The transverse-field Ising model on a polyhedron of 10 triangles and 3 quadrilaterals, at Γ = 1

With Pauli matrices on 10 sites, H = C − Γ Σ Xᵢ and C = Σ J ZᵢZⱼ over 21 bonds:
J = 1 on the path 1–2–…–10, 1–3, 1–4, 2–4, 2–5, 3–5, 3–7, 4–10, 6–8, 6–10, 7–9, 7–10, 8–10
Bound the lowest energy E₀.

Bounds are rounded outwards (lower ones down, upper ones up), and the values g(b) are rounded down before they are summed. Errors come from the printed bounds.

C is least, −9, in 12 configurations, such as {2,3,4,6,9} down, which frustrates 2–3, 2–4, 3–4, 7–8, 7–10, 8–10. So −9 − 10×1 = −19 ≤ E₀ ≤ −10, the energy with every X = 1. Give each site half of its bonds' energy, of size at most ½Σ|J|. Xᵢ anticommutes with that, so E₀ ≥ −2×√(1² + 1.5²) − 4×√(1² + 2²) − 4×√(1² + 2.5²) ≥ −23.321. That ignores frustration. Sharing out only 0.2C, and bounding the rest by C's minimum, E₀ ≥ −0.8×9 − 2×√(1² + 0.3²) − 4×√(1² + 0.4²) − 4×√(1² + 0.5²) ≥ −18.069.

No off-diagonal element is positive, so E₀ ≥ min Hψ/ψ over configurations, for any ψ > 0 (Barta). Take ψ = r^(C/2) with r = 0.74. If flipping site i raises C by 2bᵢ, then Hψ/ψ = Σ g(bᵢ) with g(b) = −b/2 − 0.74ᵇ, which is at least −2.722 at b = 5, −2.3 at 4, −1.906 at 3, −1.548 at 2, −1.24 at 1, −1 at 0, −0.852 at −1, −0.827 at −2, −0.968 at −3, −1.335 at −4, −2.007 at −5. The worst configuration at each value of C:
C | configurations | down spins of the worst | Hψ/ψ
−9 | 12 | {2,3,4,6,9} | 2g(4) + 2g(3) + 4g(1) + 2g(0) ≥ −15.372
−7 | 44 | {1,5,7,8} | g(4) + 2g(3) + 2g(2) + 2g(1) + g(0) + 2g(−1) ≥ −14.392
−5 | 120 | {1,4,5,7} | g(5) + g(3) + 2g(2) + 2g(1) + g(0) + 2g(−1) + g(−2) ≥ −13.735
−3 | 204 | {1,5,7} | g(5) + g(4) + g(3) + g(1) + 2g(0) + 2g(−1) + g(−2) + g(−3) ≥ −13.667
−1 | 206 | {2,3,6} | g(4) + g(3) + 2g(2) + g(1) + 2g(−1) + g(−2) + 2g(−3) ≥ −13.009
1 | 160 | {1,7,8} | 2g(3) + g(2) + g(1) + g(0) + 2g(−1) + g(−2) + g(−3) + g(−4) ≥ −12.434
3 | 104 | {3,6} | g(5) + g(4) + g(0) + 2g(−1) + 2g(−2) + 3g(−3) ≥ −12.284
5 | 58 | {1,3,5} | 2g(2) + 3g(1) + g(−2) + 2g(−3) + g(−4) + g(−5) ≥ −12.921
7 | 48 | {1,5} | g(4) + g(3) + g(0) + 2g(−1) + g(−2) + g(−3) + g(−4) + 2g(−5) ≥ −14.054
9 | 36 | {2,5} | 2g(2) + 3g(−1) + g(−2) + g(−3) + g(−4) + 2g(−5) ≥ −12.796
11 | 16 | {1,2} | g(2) + g(1) + 2g(−1) + g(−2) + g(−3) + 2g(−4) + 2g(−5) ≥ −12.971
13 | 8 | {2} | g(4) + g(−1) + g(−2) + 3g(−3) + 2g(−4) + 2g(−5) ≥ −13.567
15 | 6 | {1} | g(3) + g(−2) + 3g(−3) + 3g(−4) + 2g(−5) ≥ −13.656
21 | 2 | {} | 2g(−3) + 4g(−4) + 4g(−5) ≥ −15.304
So Barta's bound is E₀ ≥ −15.372.

The eigenvector certifies −13.44437 ≤ E₀ ≤ −13.44436. It has mean X ≈ 0.71, and weight ≈ 0.38 on the 12 minima of C. Optimized Barta and Rayleigh bounds, with sizes counted after symmetry, and errors from that upper end relative to the 3.44436 that it gains below −10:
  log ψ ∝ C (1 parameter): −15.367 (56%) and −13.141 (8.8%)
  a weight per bond (8 parameters): −14.595 (33%) and −13.267 (5.1%)
  + ZᵢZⱼ at distance 2 (14 parameters): −13.864 (12%) and −13.410 (1.0%)
  + all ZᵢZⱼ (18 parameters): −13.754 (9.0%) and −13.425 (0.56%)
  + any function of each bᵢ (26 parameters): −13.589 (4.2%) and −13.4358 (0.25%)
Minimizing ⟨H⟩ subject only to ⟨O†O⟩ ≥ 0 needs no enumeration. It gives −13.926 (14%; 58 moments) with O spanned by 1 and single Paulis, −13.926 (14%; 148 moments) with bond ZZ too and −13.481 (1.1%; 1038 moments, 0.8 s) with all bond strings.

The two simple lower bounds at other fields, each retuned, with wC shared out among the sites and the rest bounded by C's minimum:
Γ | w | anticommutation ≥ | r | Barta ≥ | E₀ ≤
0.25 | 0.05 | −11.27 | 0.56 | −10.20 | −9.64
3 | 0.65 | −36.19 | 0.871 | −32.87 | −31.37
10 | 1 | −102.25 | 0.9538 | −101.06 | −100.47